Closed-form bounds for a C₂₂H₁₆ hydrocarbon with four hexagons in the Hubbard model

The molecule is C₂₂H₁₆, with the SMILES C=Cc1cccc2c(-c3ccccc3)cc3ccccc3c12. Its 22 carbons, numbered in that order, have one π orbital each, and the 25 bonds are 1–2–…–14, 15–16–…–22, 3–22, 7–22, 8–15, 9–14 and 16–21. The Hamiltonian is H = −t Σ hᵢⱼ + U Σ nᵢ↑nᵢ↓, where hᵢⱼ = Σσ (c†ᵢσ cⱼσ + h.c.) hops along a bond. Here t = 1 and U = 2.4, so energies are in units of t.

We bracket E₀, the lowest energy of this finite lattice model with 22 π electrons, from the bond graph and its spectrum. Working figures are rounded, while bounds come from interval arithmetic.

Bounds are rounded outwards (lower ones down, upper ones up), and working figures to the nearest. Gaps and percentages come from the printed bounds, and a percentage after “at least” is rounded down.

The graph is bipartite, with the 11 atoms 1, 3, 5, 7, 9, 11, 13, 15, 17, 19 and 21 on one sublattice and 11 on the other, so by Lieb's theorem the ground state has spin 0. Its adjacency matrix A has no zero eigenvalues, and the eigenvalues are ±x, where y = x² solves y¹¹ − 25y¹⁰ + 265y⁹ − … − 100 = 0. So x = 2.52403, 2.12846, 2.00903, 1.67309, 1.36777, 1.26800, 1.16632, 1, 0.87887, 0.64999 and 0.47924. Dropping the repulsion gives E₀ ≥ −2Σx ≥ −30.290.

At half filling the repulsion equals 1.2Σ(nᵢ − 1)². Shared equally among each atom's bonds, it leaves 25 dimers, whose lowest states are singlets at w/2 − √(w²/4 + 4), with w the mean of 2.4/degree over the two ends.

degrees | bonds | w | energy ≥
1 and 2 | 1 | 9/5 | −1.2932
2 and 2 | 9 | 6/5 | −1.4881
2 and 3 | 9 | 1 | −1.5616
3 and 3 | 6 | 4/5 | −1.6397

These add up to −38.5787, worse than dropping the repulsion. Give each atom all of its repulsion and half of each hop. Its d neighbours act as one orbital with hopping √d/2, so that star's lowest energy is 0.6 − √(0.36 + d). With one of degree 1, 14 of degree 2 and seven of degree 3, E₀ ≥ −0.5662 − 14×0.9363 − 7×1.2331 = −22.3061.

Langer and Mattis's bound splits H − 13.2 by spin, into two copies of Tσ + 0.6Σsᵢ(nᵢσ − ½), where Tσ is one spin's hopping and sᵢ = 2nᵢ,−σ − 1 = ±1 is conserved. With s the diagonal matrix of those signs, each is at least −½tr√(A² + 0.36 − 0.6(As + sA)). Changing sign on one sublattice reverses only the last term, so by concavity it can be dropped:
E₀ ≥ 13.2 − tr√(A² + 0.36) ≈ 13.2 − 2(2.5944 + 2.2114 + 2.0967 + 1.7774 + 1.4936 + 1.4028 + 1.3116 + 1.1662 + 1.0641 + 0.8846 + 0.7679) = −20.3414, and the certified bound is E₀ ≥ −20.342.

For upper bounds, let the two spins fill the negative levels of −A with opposite staggered potentials ±Δ. At Δ = 0.4, with ω = √(x² + Δ²), each eigenvalue ±x contributes −x²/ω to the hopping energy and Δ/ω to the total staggered moment.

x | eigenvalues | ω | x²/ω | Δ/ω
2.52403 | 2 | 2.556 | 2.492 | 0.156
2.12846 | 2 | 2.166 | 2.092 | 0.185
2.00903 | 2 | 2.048 | 1.971 | 0.195
1.67309 | 2 | 1.720 | 1.627 | 0.233
1.36777 | 2 | 1.425 | 1.313 | 0.281
1.26800 | 2 | 1.330 | 1.209 | 0.301
1.16632 | 2 | 1.233 | 1.103 | 0.324
1.00000 | 2 | 1.077 | 0.929 | 0.371
0.87887 | 2 | 0.966 | 0.800 | 0.414
0.64999 | 2 | 0.763 | 0.554 | 0.524
0.47924 | 2 | 0.624 | 0.368 | 0.641

The hopping energy is −28.916, and the moment per atom is m = 0.3295. Each atom's double occupancy is (1 − mᵢ²)/4, and uneven moments only lower the total, so this spin-density wave's repulsion is at most 13.2(1 − m²) ≈ 11.767, and E₀ ≤ −17.148. A self-consistent unrestricted determinant reaches −17.188, with |n↑ − n↓| = 0.60 (1), 0.45 (2), 0.39 (15), 0.38 (4, 6), 0.34 (17), 0.32 (5, 20), 0.31 (8), 0.30 (3, 18, 19), 0.28 (10, 14, 22), 0.27 (12), 0.26 (11, 13), 0.25 (7), 0.24 (21), 0.23 (16) and 0.22 (9) on the atoms in brackets.

The free determinant Φ can also be mixed with Σ(nᵢ↑ − ½)(nᵢ↓ − ½)Φ. Φ's bond orders pᵢⱼ = (sign A)ᵢⱼ are 0.903 (1–2), 0.420 (2–3), 0.637 (3–4), 0.537 (3–22), 0.642 (4–5), 0.692 (5–6), 0.581 (6–7), 0.466 (7–8), 0.555 (7–22), 0.386 (8–9), 0.713 (8–15), 0.613 (9–10), 0.678 (10–11), 0.659 (11–12), 0.522 (15–16), 0.571 (16–17), 0.533 (16–21), 0.708 (17–18), 0.621 (18–19), 0.701 (19–20), 0.589 (20–21) and 0.470 (21–22) up to symmetry. Before rounding, they have Σp⁴ = 4.1258 over all pairs and Σp³ = 6.0885 over bonds. By Wick's theorem the new state has norm² v = (22 + 2×4.1258)/16 = 1.8907, and lies (30.2896 + 2×6.0885)/(4v) = 5.6152 above Φ. This two-state mixture has about −17.0896 + 2.8076 − √(2.8076² + 5.76v), and gives E₀ ≤ −18.614.

With the two-state mixture, −20.342 ≤ E₀ ≤ −18.614, a gap of 9.3% of that state's binding energy from separate atoms. A matrix-product state of bond dimension 200 reaches −19.198, so at least 33% of that gap is on the upper side. The ground state is also a trial state at any other U′, with energy E₀ + (U′ − 2.4)D, where D = Σ⟨nᵢ↑nᵢ↓⟩. Langer and Mattis's bound is −25.406 at U′ = 1 and −15.313 at U′ = 4.5, so (−15.313 + 19.198)/2.1 ≤ D ≤ (−19.198 + 25.406)/1.4. The mean double occupancy D/22 therefore lies between 0.084 and 0.202.